Raising a lower bound a few operators at a time: 4 electrons in 4 orbitals of methanediol with its O1–C and C–O3 bonds stretched to 2.30 Å

Methanediol (CH₄O₂, SMILES OCO, with its heavy atoms numbered from the left), with its O1–C and C–O3 bonds stretched from 1.39 to 2.30 Å. We keep 4 electrons in 4 atom-centred combinations of RHF/6-31G* orbitals, and freeze the other 22. They are 1 = sp(C→O3), 2 = p(O3→C), 3 = p(O1→C), 4 = sp(C→O1).

Let a_p and b_p remove an up and a down electron from orbital p, and E_pq = a_p†a_q + b_p†b_q. Then H = Σ h_pq E_pq + ½ Σ (pq|rs) (E_pq E_rs − δ_qr E_ps) is defined by these rounded integrals, with h_pq = h_qp and (pq|rs) = (qp|rs) = (rs|pq). Any others are set to zero. That can drop small repulsion integrals, apart from their mean field, which we add to h. With that and the rounding, this H is only a model of the active space. Energies are in millihartree.
h11 = −1401, h22 = −1308, h33 = −1308, h44 = −1401, h12 = −79, h13 = −2, h14 = −67, h23 = 5, h24 = −2, h34 = −79
(11|11) = 635, (11|22) = 298, (11|33) = 236, (11|44) = 539, (22|22) = 772, (22|33) = 151, (22|44) = 236, (33|33) = 772, (33|44) = 298, (44|44) = 635
(12|12) = 7, (14|14) = 41, (34|34) = 7
(11|12) = −6, (11|13) = 2, (11|14) = 11, (11|34) = −13, (22|12) = −16, (22|14) = 6, (22|24) = −5, (22|34) = −3, (33|12) = −3, (33|13) = −5, (33|14) = 6, (33|34) = −16, (44|12) = −13, (44|14) = 11, (44|24) = 2, (44|34) = −6
(13|14) = −3, (14|24) = −3

E₀ is the lowest energy of this finite-basis H for N↑ = 2 up and N↓ = 2 down electrons. Write u_p = a_p†a_p and d_p = b_p†b_p for the occupations. ⟨H⟩ is linear in the moments, the expectation values of normal-ordered products, which make up the reduced density matrices (RDMs). As H is real, we can take the state to be real, so that a product and its adjoint have the same moment. We also average every state over exchanging up and down, so that ⟨d1⟩ = ⟨u1⟩ and so on. Minimizing ⟨H⟩ over all values of the moments that meet a chosen set of necessary conditions is a semidefinite program, and gives a lower bound (the variational 2-RDM method, or bootstrap).

The N-representability conditions that we impose are:
- Sum rules: ⟨(N↑ − 2)X⟩ = ⟨(N↓ − 2)X⟩ = 0, where X is 1, a_p†a_q or b_p†b_q.
- Box bounds: a product of occupations has a moment between 0 and 1, and any other moment is within ±0.5.
- ⟨A†A⟩ ≥ 0 for each single operator A that is a product of one or two creators or annihilators.
- The square O†O has ⟨O†O⟩ ≥ 0 for every real combination O of the operators in a chosen basis, so that their moment matrix ⟨A†B⟩ is positive semidefinite. It has a block for each way of changing N↑ and N↓, up to exchanging them: a†a (with b†b and 1), a†b, aa, ba, a†a†, a†b†, a and a†. Complete blocks give the P (pair), Q (hole pair) and G (particle–hole) conditions.

This H is small enough to diagonalize, so we do that first. To make a trial state, we take the main kets of the exact lowest state, and optimize and round their amplitudes. This trial state, which we don't normalize, gives an upper bound. In its kets, pq creates the singlet pair a_p†b_q† + a_q†b_p†, and pp creates a_p†b_p†.
ψ = 50|12 34⟩ + 33|12 33⟩ + 33|22 34⟩ + 17|22 33⟩ + 13|11 34⟩ + 13|12 44⟩ + 11|11 33⟩ + 11|22 44⟩ − 8|11 23⟩ − 8|23 44⟩ + 5|13 22⟩ + 5|14 23⟩ + 5|24 33⟩ + 3|11 44⟩ − 2|11 24⟩ − 2|13 44⟩ + 2|14 22⟩ + 2|14 33⟩
Its energy is U ≈ −3882.343, and its correlation energy, counted from the determinant of its most occupied natural orbitals, is 146. The orbitals hold 0.86, 1.14, 1.14 and 0.86 electrons. By the gap we mean U minus the lower bound, and by a gain or loss a rise or fall of the lower bound. We also solve with complete blocks beforehand, and use that bound and E₀ to judge our progress and decide when to stop.

We start from 22 operators, and add 18 by a quick search that, after each solve, takes the candidate with the highest estimated gain per operator. That gives this basis:
Complete blocks: aa, ba
Block a†a: u2, u3, a3†a4, a4†a3, u4, d1, d2, d4
Block a†b: a1†b3, a2†b3, a2†b4, a4†b3
Block a†b†: a1†b1†, a1†b2†, a1†b4†, a2†b2†, a4†b1†, a4†b4†
The bound is then −3911.52.

At each step we look for single operators or small groups that would rule out the current minimizer, and shortlist them, mainly by cheap estimates that use ψ. We try each candidate by solving again, and keep the one that raises the bound most per operator. Those that we show or work through are picked afterwards: the winner, and a sample that favours large gains and violations. Choices are made before rounding, and ties or very near ties are broken arbitrarily. Gains, losses and computed bounds follow from the rounded gaps, so a very small gain or loss shows as zero. Moments, matrix entries, weights and other diagnostics are each rounded from unrounded values, so they can disagree in the last digits, or show as zero when small. Numbers are computed in floating point unless they are called proved. Proved bounds are rounded outwards, and the windows between them come from the printed numbers, as do percentages. By the minimizer we mean the optimal moments, taken near their analytic centre if they aren't unique.

In tables, O combines the new operators, and perhaps some already in the basis, so that its square has a negative average at the minimizer.

Steps 1 to 3, showing only what we keep:
step | gap | add | O | ⟨O†O⟩ | in ψ | gain
1 | 29.18 | a3†b3† | a3†b3† − 0.7 a1†b1† − 0.5 a1†b2† | −0.17 | 0.042 | 3.17
2 | 26.01 | a3†b4† | a3†b3† + a4†b4† + 0.9 a3†b4† + 0.4 a4†b1† | −0.15 | 0.048 | 3.90
3 | 22.11 | a2†a1 | u3 − 0.9 a3†a4 + 0.8 a2†a1 − 0.8 d4 − 0.5 u2 | −0.15 | 0.15 | 2.79

The dual solution is a certificate: it writes ⟨H⟩ as the bound plus nonnegative terms, such as weighted squares. A term's slack is its value in ψ, so the slacks add up to the gap and show where the bound, or ψ, falls short. In a tight certificate, an operator's square can therefore have a large weight only if the operator nearly annihilates ψ. A certificate's split into squares isn't unique, so squares that we quote in different places can come from different splits. If a square averages to −v at the minimizer, forcing it up to zero should raise the bound by about kv²/2, where k is its stiffness. A new operator often gains more than that, since it allows other squares too. One extra solve gives the stiffness of every square: 1/k = gᵀ(∇²Φ)⁻¹g, where g is the gradient of that average with respect to the independent moments, and Φ = −μ Σ log det is the interior-point solver's barrier, summed over the blocks and scalar inequalities, at the central path's point with μ = gap/200.

Step 4. The gap is 19.32. We try 49 candidates, and show 9.
Terms with most slack, taking at most one from each block: the square of u3 − 0.72 d4 − 0.64 d1 − 0.43 a3†a4 + … with weight 292 has 6.4; the square of b2a2 + 0.64 b4a1 + 0.64 b1a4 + 0.36 b3a3 + … with weight 65 has 2.6; the square of a1†b1† + 0.58 a4†b4† + 0.5 a1†b2† + 0.41 a4†b1† + … with weight 77 has 2.0.
The off-diagonal moments that lower the minimizer's energy most, relative to ψ, are ⟨a1†b4†b1a4⟩ = −0.08 (−0.03 in ψ; coefficient 82 in ⟨H⟩, counting every term with this moment), ⟨a1†a4⟩ = 0.085 (0.071 in ψ; coefficient −268 in ⟨H⟩), ⟨d4a1†a2⟩ = 0.19 (0.16 in ψ; coefficient −52 in ⟨H⟩) and ⟨d1a3†a4⟩ = 0.189 (0.156 in ψ; coefficient −52 in ⟨H⟩).
add | lowest eigenvector of the enlarged matrix | eigenvalue −v | eigenvector's square in ψ | k | kv²/2 | gain
u1 | 0.5 d2 − 0.5 a2†a1 − 0.4 u1 − 0.3 u4 + … | −0.0069 | 0.024 | 13000 | 0.31 | 1.07
a1†a2 | 0.5 d4 − 0.5 u2 + 0.4 u4 − 0.2 a1†a2 + … | −0.023 | 0.019 | 4900 | 1.3 | 2.84
a3†a1 | 0.5 u4 − 0.5 d2 + 0.5 d4 − 0.3 a3†a1 + … | −0.014 | 0.041 | 560 | 0.05 | 0.19
a3†a1, a4†a1, b3†b4 | 0.6 a3†a1 − 0.5 b3†b4 − 0.3 d4 + 0.3 a4†a1 + … | −0.11 | 0.048 | 86 | 0.52 | 1.20
a4†a1 | 0.6 u3 + 0.5 u4 − 0.4 d2 − 0.1 a4†a1 + … | −0.0037 | 0.011 | 10000 | 0.07 | 0.23
a2†b1 | 0.8 a2†b1 − 0.5 a2†b3 − 0.3 a1†b3 − 0.2 a4†b3 + … | −0.051 | 0.040 | 87 | 0.11 | 0.15
a3†b4 | 0.6 a3†b4 + 0.5 a2†b4 − 0.5 a2†b3 + 0.3 a4†b3 + … | −0.041 | 0.027 | 380 | 0.32 | 0.37
a1†b3† | 0.5 a1†b3† − 0.5 a3†b3† − 0.5 a3†b4† − 0.4 a4†b4† + … | −0.075 | 0.035 | 110 | 0.31 | 0.53
a3†b1†, a3†b2† | 0.6 a3†b2† + 0.5 a3†b1† + 0.4 a1†b2† + 0.3 a2†b2† + … | −0.14 | 0.034 | 59 | 0.58 | 0.65
We keep a1†a2, which moves an electron from p(O3→C) to sp(C→O3).

Step 5. The gap is 16.48. We try 49 candidates, and show 10.
The minimizer has ⟨a1†b3†b4a3⟩ = 0.11 (0.01 in ψ; coefficient 0 in ⟨H⟩) and ⟨a2†b4†b3a4⟩ = −0.06 (0.01 in ψ; coefficient 0 in ⟨H⟩). For A = a4†b3†, B = a3†b4†, C = a3†b1† and D = a2†b4†,
⟨A†A⟩ = 1 − ⟨u3⟩ − ⟨u4⟩ + ⟨u3d4⟩ = 0.385
⟨A†B⟩ = ⟨a3†b4†b3a4⟩ = 0.381, ⟨B†B⟩ = 1 − ⟨u3⟩ − ⟨u4⟩ + ⟨u3d4⟩ = 0.39
⟨A†C⟩ = ⟨a1†b3†b4a3⟩ = 0.113, ⟨B†C⟩ = −⟨a1†a4⟩ + ⟨d3a1†a4⟩ = −0.012, ⟨C†C⟩ = 1 − ⟨u1⟩ − ⟨u3⟩ + ⟨u1d3⟩ = 0.28
⟨A†D⟩ = ⟨a2†b4†b3a4⟩ = −0.06, ⟨B†D⟩ = −⟨a2†a3⟩ + ⟨d4a2†a3⟩ = 0.07, ⟨C†D⟩ = ⟨a1†b3†b2a4⟩ = 0.07, ⟨D†D⟩ = 1 − ⟨u2⟩ − ⟨u4⟩ + ⟨u2d4⟩ = 0.29
So O = A − 0.9B − 0.5C + 0.4D has ⟨O†O⟩ = −0.12, against 0.076 in ψ.
Adding a2†b4†, a3†b1† and a4†b3† would give the enlarged matrix the lowest eigenvalue −0.13, whose eigenvector's square has stiffness 85, which suggests a gain of 0.72. They gain 1.83, and separately they gain 0.47, 0.45 and 0.01.
Other candidates:
add | eigenvector | −v | in ψ | k | kv²/2 | gain
1 | 0.6 u2 + 0.4 d2 − 0.4 a2†a1 − 0.5 + … | −0.0090 | 0.0078 | 58000 | 2.3 | 3.15
u1 | 0.5 a2†a1 + 0.5 u1 − 0.4 d2 − 0.4 u2 + … | −0.015 | 0.013 | 16000 | 1.8 | 3.15
b1†b3 | 0.6 u2 − 0.5 u3 − 0.3 a2†a1 + 0.3 b1†b3 + … | −0.029 | 0.042 | 300 | 0.13 | 0.38
b2†b1 | 0.7 b2†b1 − 0.4 a3†a4 + 0.3 d1 + 0.3 u3 + … | −0.035 | 0.027 | 470 | 0.29 | 1.23
b4†b3 | 0.5 u2 + 0.4 b4†b3 − 0.4 a2†a1 − 0.4 a4†a3 + … | −0.015 | 0.012 | 1100 | 0.12 | 0.15
a1†b2 | 0.7 a2†b4 − 0.5 a2†b3 + 0.3 a4†b3 + 0.3 a1†b2 + … | −0.016 | 0.064 | 410 | 0.05 | 0.11
a3†b4 | 0.7 a3†b4 − 0.5 a2†b3 + 0.4 a2†b4 + 0.3 a4†b3 + … | −0.025 | 0.025 | 710 | 0.22 | 0.32
a1†b3† | 0.5 a3†b4† + 0.4 a3†b3† − 0.4 a1†b3† + 0.4 a4†b4† + … | −0.054 | 0.028 | 140 | 0.20 | 0.57
a3†b1†, a4†b2† | 0.6 a3†b3† + 0.5 a4†b2† − 0.4 a3†b1† − 0.4 a2†b2† + … | −0.079 | 0.048 | 250 | 0.78 | 1.46
We keep the constant.

Step 6. The gap is 13.33. We try 44 candidates, and show 10.
Terms with most slack: the square of u2 + u3 − 0.73 d4 − 0.73 d1 + … with weight 191 has 3.0; the square of b4a1 + b1a4 + 0.84 b2a2 + 0.84 b3a3 + … with weight 26 has 2.8; the square of a1†b1† + 0.98 a4†b4† + 0.55 a1†b2† + 0.54 a3†b4† + … with weight 52 has 1.8.
Off the diagonal, the energy is lowered most by ⟨a1†b4†b1a4⟩ = −0.10 (−0.03 in ψ; coefficient 82 in ⟨H⟩), ⟨d4a1†a2⟩ = 0.20 (0.16 in ψ; coefficient −52 in ⟨H⟩), ⟨d1a3†a4⟩ = 0.19 (0.16 in ψ; coefficient −52 in ⟨H⟩) and ⟨d3a1†a3⟩ = 0.05 (0.00 in ψ; coefficient −20 in ⟨H⟩).
The minimizer has ⟨a1†b3†b1a4⟩ = −0.12 (−0.01 in ψ; coefficient −12 in ⟨H⟩) and ⟨a1†b3†b1a3⟩ = −0.10 (0.04 in ψ; coefficient 0 in ⟨H⟩). For A = a1†b3†, B = a1†b4†, C = a3†b1† and D = a4†b1†,
⟨A†A⟩ = 1 − ⟨u1⟩ − ⟨u3⟩ + ⟨u1d3⟩ = 0.28
⟨A†B⟩ = −⟨a3†a4⟩ + ⟨d1a3†a4⟩ = −0.17, ⟨B†B⟩ = 1 − ⟨u1⟩ − ⟨u4⟩ + ⟨u1d4⟩ = 0.29
⟨A†C⟩ = ⟨a1†b3†b1a3⟩ = −0.10, ⟨B†C⟩ = ⟨a1†b3†b1a4⟩ = −0.12, ⟨C†C⟩ = 1 − ⟨u1⟩ − ⟨u3⟩ + ⟨u1d3⟩ = 0.28
⟨A†D⟩ = ⟨a1†b3†b1a4⟩ = −0.12, ⟨B†D⟩ = ⟨a1†b4†b1a4⟩ = −0.10, ⟨C†D⟩ = −⟨a3†a4⟩ + ⟨d1a3†a4⟩ = −0.17, ⟨D†D⟩ = 1 − ⟨u1⟩ − ⟨u4⟩ + ⟨u1d4⟩ = 0.29
So O = A + B + C + D has ⟨O†O⟩ = −0.42, against 0.27 in ψ.
Adding a1†b3† and a3†b1† would give eigenvalue −0.17 and stiffness 14, so we expect 0.20. They gain 1.27, and separately they gain 0.26 and 0.31.
Other candidates:
add | eigenvector | −v | in ψ | k | kv²/2 | gain
a4†a1, b3†b1, b4†b1 | 0.6 b3†b1 + 0.4 b4†b1 − 0.4 u4 + 0.4 a4†a1 + … | −0.11 | 0.062 | 54 | 0.33 | 1.90
b2†b1 | 0.6 b2†b1 − 0.5 a3†a4 − 0.3 a2†a1 + 0.3 u3 + … | −0.040 | 0.024 | 250 | 0.20 | 0.57
b2†b4 | 0.5 u4 + 0.3 u3 + 0.3 b2†b4 − 0.6 + … | −0.011 | 0.028 | 970 | 0.06 | 0.54
a1†b1, a2†b1, a3†b4 | 0.6 a2†b1 − 0.6 a3†b4 − 0.3 a4†b3 + 0.3 a1†b1 + … | −0.22 | 0.011 | 11 | 0.27 | 0.73
a2†b1 | 0.8 a2†b1 − 0.5 a2†b3 + 0.3 a2†b4 − 0.2 a1†b3 + … | −0.025 | 0.041 | 120 | 0.04 | 0.07
a2†b1, a3†b4 | 0.7 a2†b1 − 0.7 a3†b4 − 0.3 a4†b3 − 0.08 a1†b3 + … | −0.15 | 0.022 | 15 | 0.17 | 0.41
a3†b4 | 0.6 a3†b4 + 0.5 a2†b4 − 0.5 a2†b3 + 0.3 a4†b3 + … | −0.033 | 0.027 | 320 | 0.17 | 0.24
a1†b3† | 0.5 a1†b3† − 0.5 a3†b3† − 0.4 a3†b4† + 0.3 a1†b4† + … | −0.074 | 0.048 | 75 | 0.21 | 0.26
a2†b4† | 0.5 a2†b4† − 0.5 a2†b2† − 0.4 a1†b2† + 0.4 a1†b4† + … | −0.048 | 0.049 | 80 | 0.09 | 0.14
We keep a1†b3† and a3†b1†. The new certificate has a1†b3† in the square of a3†b3† + 0.54 a1†b1† + 0.45 a1†b2† − 0.08 a1†b3† + …, with weight 110, and its cross terms with a1†b3† supply −18 of the coefficient −20 of ⟨d3a1†a3⟩ in ⟨H⟩.

Step 7. The gap is 12.06. We try 36 candidates, and show 9.
The minimizer has ⟨a1†b3†b4a2⟩ = 0.25 (0.16 in ψ; coefficient 0 in ⟨H⟩) and ⟨a2†b4†b3a3⟩ = −0.041 (−0.011 in ψ; coefficient 0 in ⟨H⟩). For A = a3†b3†, B = a1†b3†, C = a2†b4† and D = a3†b4†,
⟨A†A⟩ = 1 − 2⟨u3⟩ + ⟨u3d3⟩ = 0.0312
⟨A†B⟩ = −⟨a1†a3⟩ + ⟨d3a1†a3⟩ = −0.011, ⟨B†B⟩ = 1 − ⟨u1⟩ − ⟨u3⟩ + ⟨u1d3⟩ = 0.281
⟨A†C⟩ = ⟨a2†b4†b3a3⟩ = −0.041, ⟨B†C⟩ = ⟨a1†b3†b4a2⟩ = 0.254, ⟨C†C⟩ = 1 − ⟨u2⟩ − ⟨u4⟩ + ⟨u2d4⟩ = 0.281
⟨A†D⟩ = −⟨a3†a4⟩ + ⟨d3a3†a4⟩ = −0.109, ⟨B†D⟩ = ⟨a1†b3†b4a3⟩ = 0.040, ⟨C†D⟩ = −⟨a2†a3⟩ + ⟨d4a2†a3⟩ = 0.046, ⟨D†D⟩ = 1 − ⟨u3⟩ − ⟨u4⟩ + ⟨u3d4⟩ = 0.39
So O = A − 0.4B + 0.4C + 0.3D has ⟨O†O⟩ = −0.013, against 0.036 in ψ.
Adding a2†b4† would give eigenvalue −0.022 and stiffness 190, so we expect 0.05. It gains 0.09.
Other candidates:
add | eigenvector | −v | in ψ | k | kv²/2 | gain
a1†a3, a2†a3 | 0.6 u2 − 0.4 d4 − 0.3 d1 − 0.2 a2†a1 + … | −0.0061 | 0.011 | 1600 | 0.03 | 0.26
a3†a2, a4†a2 | 0.5 d1 − 0.4 u3 + 0.4 d4 − 0.4 u2 + … | −0.0055 | 0.0080 | 2000 | 0.03 | 0.14
b2†b1 | 0.6 b2†b1 − 0.5 a3†a4 + 0.3 u3 − 0.3 a2†a1 + … | −0.046 | 0.023 | 210 | 0.22 | 0.70
b3†b4 | 0.6 b3†b4 − 0.4 a2†a1 + 0.4 u2 − 0.4 a3†a4 + … | −0.046 | 0.021 | 280 | 0.30 | 0.44
a3†b4 | 0.6 a3†b4 + 0.5 a2†b4 − 0.5 a2†b3 + 0.3 a4†b3 + … | −0.019 | 0.026 | 310 | 0.06 | 0.03
a4†b4 | 0.6 a2†b4 + 0.5 a4†b3 − 0.5 a2†b3 − 0.3 a4†b4 + … | −0.0052 | 0.029 | 340 | <0.01 | 0.00
a2†b3†, a2†b4†, a3†b2† | 0.6 a3†b2† − 0.6 a2†b3† + 0.3 a3†b1† − 0.3 a2†b4† + … | −0.21 | 0.047 | 1.9 | 0.04 | 0.53
a2†b3†, a3†b2† | 0.6 a3†b2† − 0.6 a2†b3† − 0.4 a1†b3† + 0.4 a3†b1† + … | −0.18 | 0.054 | 2.2 | 0.04 | 0.06
We keep b2†b1, which moves an electron from sp(C→O3) to p(O3→C). The new certificate has b2†b1 in the square of u2 + 0.73 d2 − 0.25 b2†b1 − 0.92 + …, with weight 203.

Step 8. The gap is 11.36. We try 33 candidates, and show 8.
Slack in each block or other part of the certificate, leaving out any that rounds to zero: a†a 4.0, aa 1.1, ba 4.3, a†b† 2.0.
The minimizer has ⟨a1†b3†b2a3⟩ = 0.19 (0.01 in ψ; coefficient 0 in ⟨H⟩), ⟨a1†b4†b2a3⟩ = 0.06 (−0.01 in ψ; coefficient 0 in ⟨H⟩), ⟨u1⟩ = 0.43, ⟨u3⟩ = 0.57, ⟨u1d2⟩ = 0.39, ⟨u3d3⟩ = 0.17, ⟨u3d4⟩ = 0.39 and ⟨d3a3†a4⟩ = 0.25. For O = a2†b1 + 0.8 a4†b3 + 0.7 a3†b3,
⟨O†O⟩ = [⟨u1⟩ − ⟨u1d2⟩] + 0.64[⟨u3⟩ − ⟨u3d4⟩] + 0.49[⟨u3⟩ − ⟨u3d3⟩] − 1.6⟨a1†b4†b2a3⟩ − 1.4⟨a1†b3†b2a3⟩ − 1.12⟨d3a3†a4⟩ = 0.04 + 0.12 + 0.20 − 0.10 − 0.27 − 0.28 = −0.29, against 0.065 in ψ.
Adding a2†b1 and a3†b3 would give eigenvalue −0.15 and stiffness 14, so we expect 0.16. They gain 0.10, and separately they gain 0.00 and 0.04.
Other candidates:
add | eigenvector | −v | in ψ | k | kv²/2 | gain
a4†a1 | 0.6 u3 − 0.5 d2 + 0.3 b2†b1 − 0.1 a4†a1 + … | −0.0023 | 0.0031 | 47000 | 0.12 | 0.43
b4†b1 | 0.6 d1 − 0.4 u3 + 0.4 d2 + 0.08 b4†b1 + … | −0.0013 | 0.0030 | 150000 | 0.13 | 0.42
a2†b1† | 0.7 a2†b1† − 0.7 a1†b2† − 0.1 a3†b1† + 0.1 a1†b3† + … | −0.0033 | 0.0070 | 2100 | 0.01 | 0.01
a2†b3†, a2†b4†, a3†b2† | 0.6 a3†b2† − 0.6 a2†b3† + 0.4 a3†b1† − 0.3 a1†b3† + … | −0.40 | 0.044 | 3.4 | 0.27 | 1.19
a2†b3†, a3†b2† | 0.6 a3†b2† − 0.6 a2†b3† − 0.4 a1†b3† + 0.4 a3†b1† + … | −0.37 | 0.055 | 4.0 | 0.27 | 0.22
a3†b2† | 0.7 a3†b2† − 0.5 a1†b3† − 0.4 a1†b4† + 0.2 a3†b1† + … | −0.13 | 0.058 | 16 | 0.14 | 0.12
a4†b3† | 0.7 a4†b4† + 0.4 a3†b3† + 0.3 a4†b3† + 0.3 a3†b4† + … | −0.00052 | 0.0032 | 23000 | <0.01 | 0.01
We keep a4†a1, which moves an electron from sp(C→O3) to sp(C→O1).

Step 9. The gap is 10.93. We try 32 candidates, and show 10.
The minimizer has ⟨a2†b3†b2a3⟩ = 0.28 (−0.02 in ψ; coefficient 0 in ⟨H⟩) and ⟨a1†b3†b2a3⟩ = 0.16 (0.01 in ψ; coefficient 0 in ⟨H⟩). For A = a2†b3†, B = a3†b2†, C = a3†b1† and D = a2†b4†,
⟨A†A⟩ = 1 − ⟨u2⟩ − ⟨u3⟩ + ⟨u2d3⟩ = 0.17
⟨A†B⟩ = ⟨a2†b3†b2a3⟩ = 0.28, ⟨B†B⟩ = 1 − ⟨u2⟩ − ⟨u3⟩ + ⟨u2d3⟩ = 0.17
⟨A†C⟩ = ⟨a1†b3†b2a3⟩ = 0.16, ⟨B†C⟩ = −⟨a1†a2⟩ + ⟨d3a1†a2⟩ = −0.18, ⟨C†C⟩ = 1 − ⟨u1⟩ − ⟨u3⟩ + ⟨u1d3⟩ = 0.27
⟨A†D⟩ = −⟨a3†a4⟩ + ⟨d2a3†a4⟩ = −0.17, ⟨B†D⟩ = ⟨a2†b3†b2a4⟩ = 0.10, ⟨C†D⟩ = ⟨a1†b3†b2a4⟩ = 0.04, ⟨D†D⟩ = 1 − ⟨u2⟩ − ⟨u4⟩ + ⟨u2d4⟩ = 0.26
So O = A − B − 0.6C + 0.5D has ⟨O†O⟩ = −0.76, against 0.18 in ψ.
Adding a2†b3†, a2†b4† and a3†b2† would give eigenvalue −0.35 and stiffness 3.7, so we expect 0.23. They gain 1.07, and separately they gain 0.19, 0.42 and 0.16.
Other candidates:
add | eigenvector | −v | in ψ | k | kv²/2 | gain
a1†a3 | 0.5 d1 + 0.5 b2†b1 − 0.4 u3 − 0.07 a1†a3 + … | −0.0012 | 0.0062 | 30000 | 0.02 | 0.31
a3†a1 | 0.5 d1 + 0.4 b2†b1 − 0.4 u2 − 0.1 a3†a1 + … | −0.0016 | 0.0068 | 18000 | 0.02 | 0.23
a4†a2 | 0.6 d1 + 0.3 d2 − 0.1 a4†a2 − 0.4 + … | −0.0028 | 0.0066 | 15000 | 0.06 | 0.13
b1†b4 | 0.5 d2 − 0.5 b2†b1 + 0.4 u2 − 0.1 b1†b4 + … | −0.0031 | 0.0061 | 34000 | 0.16 | 0.50
b4†b1 | 0.6 u2 − 0.6 d1 − 0.4 b2†b1 − 0.1 b4†b1 + … | −0.0022 | 0.0069 | 62000 | 0.15 | 0.49
b4†b2 | 0.6 u2 − 0.4 u3 − 0.4 b2†b1 − 0.2 b4†b2 + … | −0.010 | 0.018 | 2400 | 0.12 | 0.24
a3†b3 | 0.7 a4†b3 − 0.5 a2†b3 + 0.4 a3†b3 + 0.3 a2†b4 + … | −0.021 | 0.018 | 290 | 0.06 | 0.05
a2†b3†, a3†b2† | 0.6 a3†b2† − 0.6 a2†b3† − 0.4 a1†b3† + 0.4 a3†b1† + … | −0.32 | 0.055 | 4.3 | 0.22 | 0.36
a2†b4† | 0.5 a2†b2† − 0.4 a2†b4† − 0.4 a1†b4† − 0.4 a4†b1† + … | −0.040 | 0.036 | 130 | 0.10 | 0.42
We keep b1†b4, which moves an electron from sp(C→O1) to sp(C→O3).

Step 10. The gap is 10.43. We try 33 candidates, and show 9.
(a) The minimizer has ⟨a1†b4†b2a3⟩ = 0.07 (−0.01 in ψ; coefficient 0 in ⟨H⟩). For A = a2†b1, B = a4†b3 and C = a2†b3,
⟨A†A⟩ = ⟨u1⟩ − ⟨u1d2⟩ = 0.0364
⟨A†B⟩ = −⟨a1†b4†b2a3⟩ = −0.0710, ⟨B†B⟩ = ⟨u3⟩ − ⟨u3d4⟩ = 0.174
⟨A†C⟩ = ⟨a1†a3⟩ − ⟨d2a1†a3⟩ = 0.0291, ⟨B†C⟩ = −⟨d3a2†a4⟩ = 0.050, ⟨C†C⟩ = ⟨u3⟩ − ⟨u2d3⟩ = 0.251
So O = A + 0.5B − 0.2C has ⟨O†O⟩ = −0.0027, against 0.091 in ψ.
Adding a2†b1 would give eigenvalue −0.0082 and stiffness 99, so we expect less than 0.01. It gains 0.00.
(b) The minimizer has ⟨a1†b2†b4a2⟩ = 0.07 (0.01 in ψ; coefficient 0 in ⟨H⟩). For A = a1†b1†, B = a1†b2†, C = a2†b2† and D = a2†b4†,
⟨A†A⟩ = 1 − 2⟨u1⟩ + ⟨u1d1⟩ = 0.179
⟨A†B⟩ = −⟨a1†a2⟩ + ⟨d1a1†a2⟩ = −0.252, ⟨B†B⟩ = 1 − ⟨u1⟩ − ⟨u2⟩ + ⟨u1d2⟩ = 0.392
⟨A†C⟩ = ⟨a1†b1†b2a2⟩ = 0.069, ⟨B†C⟩ = −⟨a1†a2⟩ + ⟨d2a1†a2⟩ = −0.111, ⟨C†C⟩ = 1 − 2⟨u2⟩ + ⟨u2d2⟩ = 0.032
⟨A†D⟩ = ⟨a1†b1†b4a2⟩ = 0.039, ⟨B†D⟩ = ⟨a1†b2†b4a2⟩ = 0.072, ⟨C†D⟩ = −⟨a2†a4⟩ + ⟨d2a2†a4⟩ = 0.014, ⟨D†D⟩ = 1 − ⟨u2⟩ − ⟨u4⟩ + ⟨u2d4⟩ = 0.25
So O = A + B + 0.9C − 0.5D has ⟨O†O⟩ = −0.044, against 0.049 in ψ.
Adding a2†b4† would give eigenvalue −0.029 and stiffness 350, so we expect 0.15. It gains 0.62.
Gains from other candidates: a4†a2 → 0.27; b2†b4 → 0.54; b4†b2 → 0.22; a1†b2, a2†b2 and a3†b3 → 0.27; a2†b1 and a3†b3 → 0.21; a2†b3† and a3†b2† → 0.57; a3†b2† → 0.26.
We keep a2†b4†, which puts a pair into p(O3→C) and sp(C→O1). The new certificate has a2†b4† in the square of a1†b1† + 0.98 a1†b2† + 0.94 a2†b2† − 0.2 a2†b4† + …, with weight 30, and its cross terms with a2†b4† supply −11 of the coefficient −20 of ⟨d2a2†a4⟩ in ⟨H⟩.

Step 11. The gap is 9.81. We try 32 candidates, and show 8.
Terms with most slack: the square of u3 + 0.76 u2 − 0.65 d4 − 0.53 + … with weight 307 has 2.9; the square of b4a1 + b1a4 + 0.54 b3a3 + 0.33 b2a2 + … with weight 26 has 2.5; the square of a3†b3† − 0.8 a1†b1† − 0.61 a4†b4† − 0.43 a1†b4† + … with weight 42 has 0.8.
(a) The minimizer has ⟨a1†b3†b2a3⟩ = 0.19 (0.01 in ψ; coefficient 0 in ⟨H⟩) and ⟨a1†b4†b2a3⟩ = 0.09 (−0.01 in ψ; coefficient 0 in ⟨H⟩). For A = a2†b3†, B = a3†b1†, C = a1†b3† and D = a4†b1†,
⟨A†A⟩ = 1 − ⟨u2⟩ − ⟨u3⟩ + ⟨u2d3⟩ = 0.18
⟨A†B⟩ = ⟨a1†b3†b2a3⟩ = 0.19, ⟨B†B⟩ = 1 − ⟨u1⟩ − ⟨u3⟩ + ⟨u1d3⟩ = 0.26
⟨A†C⟩ = −⟨a1†a2⟩ + ⟨d3a1†a2⟩ = −0.17, ⟨B†C⟩ = ⟨a1†b3†b1a3⟩ = 0.07, ⟨C†C⟩ = 1 − ⟨u1⟩ − ⟨u3⟩ + ⟨u1d3⟩ = 0.26
⟨A†D⟩ = ⟨a1†b4†b2a3⟩ = 0.09, ⟨B†D⟩ = −⟨a3†a4⟩ + ⟨d1a3†a4⟩ = −0.21, ⟨C†D⟩ = ⟨a1†b3†b1a4⟩ = −0.02, ⟨D†D⟩ = 1 − ⟨u1⟩ − ⟨u4⟩ + ⟨u1d4⟩ = 0.31
So O = A − 0.9B + 0.6C − 0.6D has ⟨O†O⟩ = −0.35, against 0.14 in ψ.
Adding a2†b3† would give eigenvalue −0.17 and stiffness 26, so we expect 0.38. It gains 0.70.
(b) The minimizer has ⟨a2†b3†b2a4⟩ = 0.20 (0.01 in ψ; coefficient 0 in ⟨H⟩) and ⟨a1†b4†b2a3⟩ = 0.09 (−0.01 in ψ; coefficient 0 in ⟨H⟩). For A = a2†b4†, B = a3†b2† and C = a1†b4†,
⟨A†A⟩ = 1 − ⟨u2⟩ − ⟨u4⟩ + ⟨u2d4⟩ = 0.26
⟨A†B⟩ = ⟨a2†b3†b2a4⟩ = 0.20, ⟨B†B⟩ = 1 − ⟨u2⟩ − ⟨u3⟩ + ⟨u2d3⟩ = 0.18
⟨A†C⟩ = −⟨a1†a2⟩ + ⟨d4a1†a2⟩ = −0.20, ⟨B†C⟩ = ⟨a1†b4†b2a3⟩ = 0.09, ⟨C†C⟩ = 1 − ⟨u1⟩ − ⟨u4⟩ + ⟨u1d4⟩ = 0.31
So O = A − B + 0.7C has ⟨O†O⟩ = −0.21, against 0.29 in ψ.
Adding a3†b2† would give eigenvalue −0.22 and stiffness 23, so we expect 0.56. It gains 0.60.
Gains from other candidates: a1†b2, a2†b2 and a3†b3 → 0.46; a2†b1 and a3†b3 → 0.30; a2†b1† → 0.39; a2†b3† and a3†b2† → 0.77; a2†b3†, a3†b2† and a4†b2† → 0.98; a4†b2† → 0.29.
We keep a2†b3†, which puts a pair into p(O3→C) and p(O1→C). The new certificate has a2†b3† in the square of a2†b2† + 0.76 a3†b3† − 0.65 a1†b1† + 0.35 a2†b3† + …, with weight 24.

Step 12. The gap is 9.11. We try 27 candidates, and show 9.
Off the diagonal, the energy is lowered most by ⟨a1†b4†b1a4⟩ = −0.10 (−0.03 in ψ; coefficient 82 in ⟨H⟩), ⟨d4a1†a2⟩ = 0.173 (0.156 in ψ; coefficient −52 in ⟨H⟩), ⟨u1a3†a4⟩ = 0.171 (0.162 in ψ; coefficient −40 in ⟨H⟩) and ⟨d1a1†a4⟩ = 0.019 (0.026 in ψ; coefficient 44 in ⟨H⟩).
add | eigenvector | −v | in ψ | k | kv²/2 | gain
a1†a3 | 0.7 u3 − 0.4 d1 − 0.4 d4 + 0.05 a1†a3 + … | −0.00049 | 0.0026 | 1000000 | 0.12 | 0.23
a1†a4 | 0.6 u4 − 0.5 u2 − 0.5 d2 + 0.1 a1†a4 + … | −0.0020 | 0.0045 | 78000 | 0.16 | 0.24
b4†b1 | 0.6 d1 + 0.5 d2 − 0.4 u3 + 0.1 b4†b1 + … | −0.0019 | 0.0023 | 130000 | 0.23 | 0.34
b4†b2 | 0.5 u3 − 0.5 d4 − 0.4 a3†a4 + 0.08 b4†b2 + … | −0.00055 | 0.0059 | 60000 | 0.01 | 0.06
b4†b3 | 0.5 d2 − 0.5 u3 − 0.4 b2†b1 − 0.1 b4†b3 + … | −0.0011 | 0.0017 | 17000 | 0.01 | 0.44
a1†b2, a2†b2, a3†b4 | 0.6 a3†b4 + 0.5 a1†b2 + 0.5 a2†b2 + 0.4 a4†b3 + … | −0.093 | 0.017 | 21 | 0.09 | 0.04
a3†b2† | 0.6 a3†b2† − 0.5 a2†b4† − 0.4 a2†b3† + 0.3 a3†b1† + … | −0.069 | 0.039 | 13 | 0.03 | 0.07
a4†b2† | 0.7 a2†b3† − 0.5 a4†b2† − 0.3 a4†b1† + 0.3 a1†b3† + … | −0.041 | 0.051 | 33 | 0.03 | 0.24
a4†b3† | 0.7 a4†b4† + 0.5 a3†b3† + 0.3 a4†b3† + 0.3 a3†b4† + … | −0.0043 | 0.0028 | 13000 | 0.12 | 0.16
We keep b4†b3, which moves an electron from p(O1→C) to sp(C→O1). The new certificate has b4†b3 in the square of u3 − 0.85 d2 − 0.84 d1 + 0.14 b4†b3 + 0.12 a4†a3 + …, with weight 330, and its cross terms with b4†b3 supply 11 of the coefficient 14 of ⟨a3†b4†b3a4⟩ in ⟨H⟩.

Step 13. The gap is 8.67. We try 26 candidates, and show 10.
add | eigenvector | −v | in ψ | k | kv²/2 | gain
a1†a3 | 0.6 u3 + 0.4 u2 + 0.05 a1†a3 − 0.4 + … | −0.00065 | 0.0032 | 370000 | 0.08 | 0.26
a1†a4 | 0.5 u4 − 0.5 u2 − 0.4 d2 + 0.1 a1†a4 + … | −0.0024 | 0.0050 | 76000 | 0.22 | 0.32
a2†a4 | 0.5 u2 − 0.4 b2†b1 − 0.4 u4 + 0.1 a2†a4 + … | −0.0012 | 0.0053 | 42000 | 0.03 | 0.06
b1†b3 | 0.6 u2 − 0.4 d4 − 0.3 d1 + 0.08 b1†b3 + … | −0.00083 | 0.0044 | 91000 | 0.03 | 0.18
b2†b4 | 0.5 a2†a1 − 0.4 b2†b1 − 0.2 b2†b4 + 0.4 + … | −0.0014 | 0.0067 | 12000 | 0.01 | 0.03
b3†b4 | 0.6 d4 − 0.5 u2 − 0.4 u3 + 0.3 b3†b4 + … | −0.0015 | 0.0037 | 30000 | 0.03 | 0.06
a1†b2, a2†b2, a3†b4 | 0.6 a3†b4 + 0.5 a1†b2 + 0.5 a2†b2 + 0.4 a4†b3 + … | −0.12 | 0.018 | 22 | 0.16 | 0.06
a2†b1† | 0.6 a2†b1† − 0.4 a1†b2† + 0.4 a2†b4† + 0.3 a1†b4† + … | −0.011 | 0.010 | 1600 | 0.10 | 0.30
a3†b2† | 0.6 a3†b2† − 0.5 a2†b4† − 0.4 a2†b3† + 0.3 a3†b1† + … | −0.10 | 0.042 | 13 | 0.07 | 0.10
a4†b2† | 0.7 a2†b3† − 0.5 a4†b2† − 0.3 a4†b1† + 0.3 a1†b3† + … | −0.062 | 0.050 | 28 | 0.05 | 0.29
We keep a1†a4, which moves an electron from sp(C→O1) to sp(C→O3).

Step 14. The gap is 8.35. We try 27 candidates, and show 10.
add | eigenvector | −v | in ψ | k | kv²/2 | gain
a2†a4, b1†b3 | 0.5 a2†a4 + 0.5 a1†a4 + 0.4 b1†b4 − 0.3 b2†b1 + … | −0.017 | 0.033 | 1400 | 0.20 | 0.44
b3†b2 | 0.5 u4 − 0.5 d1 + 0.3 u2 + 0.1 b3†b2 + … | −0.0013 | 0.0050 | 23000 | 0.02 | 0.07
b3†b4 | 0.5 u2 − 0.5 d4 − 0.4 b3†b4 + 0.3 d2 + … | −0.0029 | 0.0036 | 9000 | 0.04 | 0.07
b4†b1 | 0.6 u4 − 0.5 d1 − 0.4 d2 − 0.2 b4†b1 + … | −0.0032 | 0.0015 | 73000 | 0.37 | 0.61
b4†b2 | 0.5 d4 + 0.5 u4 + 0.4 a3†a4 − 0.1 b4†b2 + … | −0.0026 | 0.0066 | 20000 | 0.07 | 0.12
a1†b2, a2†b2, a3†b4 | 0.6 a3†b4 + 0.5 a1†b2 + 0.5 a2†b2 + 0.4 a4†b3 + … | −0.086 | 0.015 | 23 | 0.09 | 0.05
a2†b1† | 0.5 a2†b1† − 0.4 a1†b2† + 0.4 a1†b4† + 0.4 a2†b4† + … | −0.0082 | 0.011 | 2200 | 0.07 | 0.27
a3†b2† | 0.5 a3†b2† − 0.5 a2†b4† − 0.4 a2†b3† − 0.3 a1†b4† + … | −0.054 | 0.037 | 17 | 0.02 | 0.07
a3†b2†, a4†b2† | 0.5 a3†b2† − 0.5 a2†b3† − 0.4 a2†b4† + 0.4 a4†b2† + … | −0.095 | 0.026 | 6.8 | 0.03 | 0.30
a4†b2† | 0.7 a2†b3† − 0.5 a4†b2† − 0.3 a4†b1† + 0.3 a2†b4† + … | −0.041 | 0.043 | 28 | 0.02 | 0.27
We keep b4†b1, which moves an electron from sp(C→O3) to sp(C→O1).

Step 15. The gap is 7.74. We try 24 candidates, and show 9.
add | eigenvector | −v | in ψ | k | kv²/2 | gain
a2†a3 | 0.6 a2†a1 − 0.5 b2†b1 − 0.3 u2 − 0.2 a2†a3 + … | −0.0038 | 0.0049 | 5800 | 0.04 | 0.13
a3†a1 | 0.4 d4 − 0.4 a3†a1 − 0.4 d2 − 0.4 d1 + … | −0.0083 | 0.012 | 3800 | 0.13 | 0.35
a3†a2 | 0.5 d4 − 0.5 u3 − 0.4 d1 − 0.1 a3†a2 + … | −0.0031 | 0.0064 | 12000 | 0.06 | 0.27
a4†a2 | 0.7 u2 − 0.5 d1 − 0.4 b2†b1 + 0.1 a4†a2 + … | −0.0014 | 0.0056 | 53000 | 0.05 | 0.16
b3†b1 | 0.5 u4 + 0.4 u3 − 0.4 u2 − 0.4 b3†b1 + … | −0.0062 | 0.012 | 3900 | 0.07 | 0.38
a1†b2, a2†b2, a3†b4 | 0.6 a3†b4 + 0.5 a1†b2 + 0.5 a2†b2 + 0.4 a4†b3 + … | −0.11 | 0.017 | 25 | 0.15 | 0.09
a3†b2† | 0.6 a3†b2† − 0.5 a2†b4† − 0.4 a2†b3† − 0.3 a1†b4† + … | −0.075 | 0.040 | 20 | 0.06 | 0.18
a3†b2†, a4†b2† | 0.5 a2†b3† − 0.5 a3†b2† + 0.4 a2†b4† − 0.4 a4†b2† + … | −0.12 | 0.028 | 7.7 | 0.06 | 0.26
a4†b2† | 0.7 a2†b3† − 0.5 a4†b2† − 0.3 a4†b1† + 0.2 a2†b4† + … | −0.056 | 0.049 | 29 | 0.05 | 0.21
We keep b3†b1, which moves an electron from sp(C→O3) to p(O1→C).

Step 16. The gap is 7.36. We try 23 candidates.
Slack by part: a†a 3.9, aa 0.5, ba 2.3, a†b† 0.7.
Terms with most slack: the square of u3 + 0.98 u2 − 0.93 d1 − 0.86 d4 + … with weight 233 has 2.6; the square of b4a1 + b1a4 − 0.3 b3a1 − 0.3 b1a3 + … with weight 24 has 1.6.
As a check, we then solve for each operator not yet in block a†a, with these gains: u1 → 0.00; a1†a3 → 0.21; a2†a3 → 0.07; a2†a4 → 0.22; a3†a1 → 0.01; a3†a2 → 0.29; a4†a2 → 0.18; b1†b2 → 0.16; b1†b3 → 0.09; b2†b3 → 0.10; b2†b4 → 0.24; b3†b2 → 0.02; d3 → 0.00; b3†b4 → 0.19; b4†b2 → 0.10.
And for each not yet in block a†b†: a2†b1† → 0.13; a3†b2† → 0.14; a4†b2† → 0.09; a4†b3† → 0.09.
The best of these is also the best of our candidates. We keep a3†a2, which moves an electron from p(O3→C) to p(O1→C).

Step 17. The gap is 7.07. We try 22 candidates, and show 9.
add | eigenvector | −v | in ψ | k | kv²/2 | gain
a1†a3 | 0.5 u3 − 0.5 d4 − 0.3 b2†b1 + 0.08 a1†a3 + … | −0.00087 | 0.0044 | 96000 | 0.04 | 0.23
a2†a4 | 0.4 d4 − 0.4 d1 + 0.4 a1†a4 + 0.3 a2†a4 + … | −0.0063 | 0.015 | 4400 | 0.09 | 0.17
a3†a1 | 0.5 u4 − 0.5 d2 − 0.5 u2 − 0.1 a3†a1 + … | −0.00023 | 0.0023 | 260000 | 0.01 | 0.02
b2†b4 | 0.6 u4 + 0.4 b1†b4 + 0.3 d4 + 0.3 b2†b4 + … | −0.0033 | 0.011 | 6500 | 0.04 | 0.16
a1†b2, a4†b4 | 0.8 a4†b3 − 0.5 a4†b4 + 0.3 a1†b2 + 0.1 a2†b4 + … | −0.019 | 0.018 | 640 | 0.12 | 0.14
a2†b1† | 0.6 a2†b1† + 0.4 a1†b1† + 0.4 a4†b4† − 0.3 a1†b2† + … | −0.0033 | 0.0062 | 10000 | 0.05 | 0.12
a3†b2† | 0.5 a3†b2† − 0.5 a2†b4† − 0.4 a1†b4† + 0.3 a3†b1† + … | −0.032 | 0.038 | 31 | 0.02 | 0.18
a3†b2†, a4†b2† | 0.5 a2†b3† − 0.5 a3†b2† − 0.4 a4†b2† + 0.4 a2†b4† + … | −0.056 | 0.023 | 8.9 | 0.01 | 0.21
a4†b2† | 0.7 a2†b3† − 0.5 a4†b2† + 0.4 a1†b3† − 0.3 a4†b1† + … | −0.030 | 0.043 | 38 | 0.02 | 0.09
We keep a1†a3, which moves an electron from p(O1→C) to sp(C→O3).

With 18 operators added, the bound is −3889.18 and the gap is 6.84. We stop here to keep the program small.

To judge what completing one block would gain, we can add up kv²/2 over the negative eigenvectors that it would have at the last minimizer:
block | lowest eigenvalue | Σ kv²/2 | gain
a†a | −0.051 | 0.25 | 1.05
a†b | −0.087 | 0.28 | 1.75
a†a† | 0 | 0 | 0.00
a†b† | −0.070 | 0.06 | 0.20
Completing every block, which gives all of P, Q and G, would leave a gap of 4.16. Adding the T1 and T2 conditions as well, ⟨O†O + OO†⟩ ≥ 0 for every cubic O, would leave 0.273.

The sum-of-squares certificate for the conditions that we chose, rounded to rational numbers and verified in exact arithmetic, proves E₀ ≥ −3889.19. These are some of its main squares:
weight | operator | slack
543 | u3 − 0.65 d1 − 0.56 d4 − 0.41 d2 + … | 1.9
330 | u2 + 0.88 d2 − 0.32 a2†a1 − 0.99 + … | 1.1
192 | a2†b2† + 0.39 a1†b2† + 0.15 a1†b1† − 0.03 a2†b4† + … | 0.3
147 | a3†b3† + 0.43 a3†b4† + 0.24 a4†b4† − 0.07 a1†b3† + … | 0.2
113 | u4 + 0.87 d4 + 0.6 a3†a4 − 1.44 + … | 0.7
18 | b1a2 − 0.98 b2a1 − 0.09 b3a2 + 0.08 b2a4 + … | 0.2
To see why a2†b2† and a1†b2† go together, note that a2†b2†|11 34⟩ = −a1†b2†|12 34⟩. These kets have amplitudes 13 and 50 in ψ, so they cancel in a2†b2† + 0.26 a1†b2†. Its square averages to 0.0011 in ψ, against 0.032 for a2†b2† alone.
Note that a3†b3†|12 44⟩ = −a3†b4†|12 34⟩. These kets have amplitudes 13 and 50 in ψ, so they cancel in a3†b3† + 0.26 a3†b4†. Its square averages to 0.0011 in ψ, against 0.032 for a3†b3† alone.
Note that b1a2|12 34⟩ = b2a1|12 34⟩. So this ket of ψ is annihilated by b1a2 − b2a1. Its square averages to 0.016 in ψ, against 0.39 for b1a2 alone.

With the trial state, we have proved −3889.19 ≤ E₀ ≤ −3882.34, a window of 6.85, or 4.7% of ψ's correlation energy. Our earlier diagonalization gave E₀ ≈ −3882.52, so the lower bound is off by 6.67 and the upper by 0.18.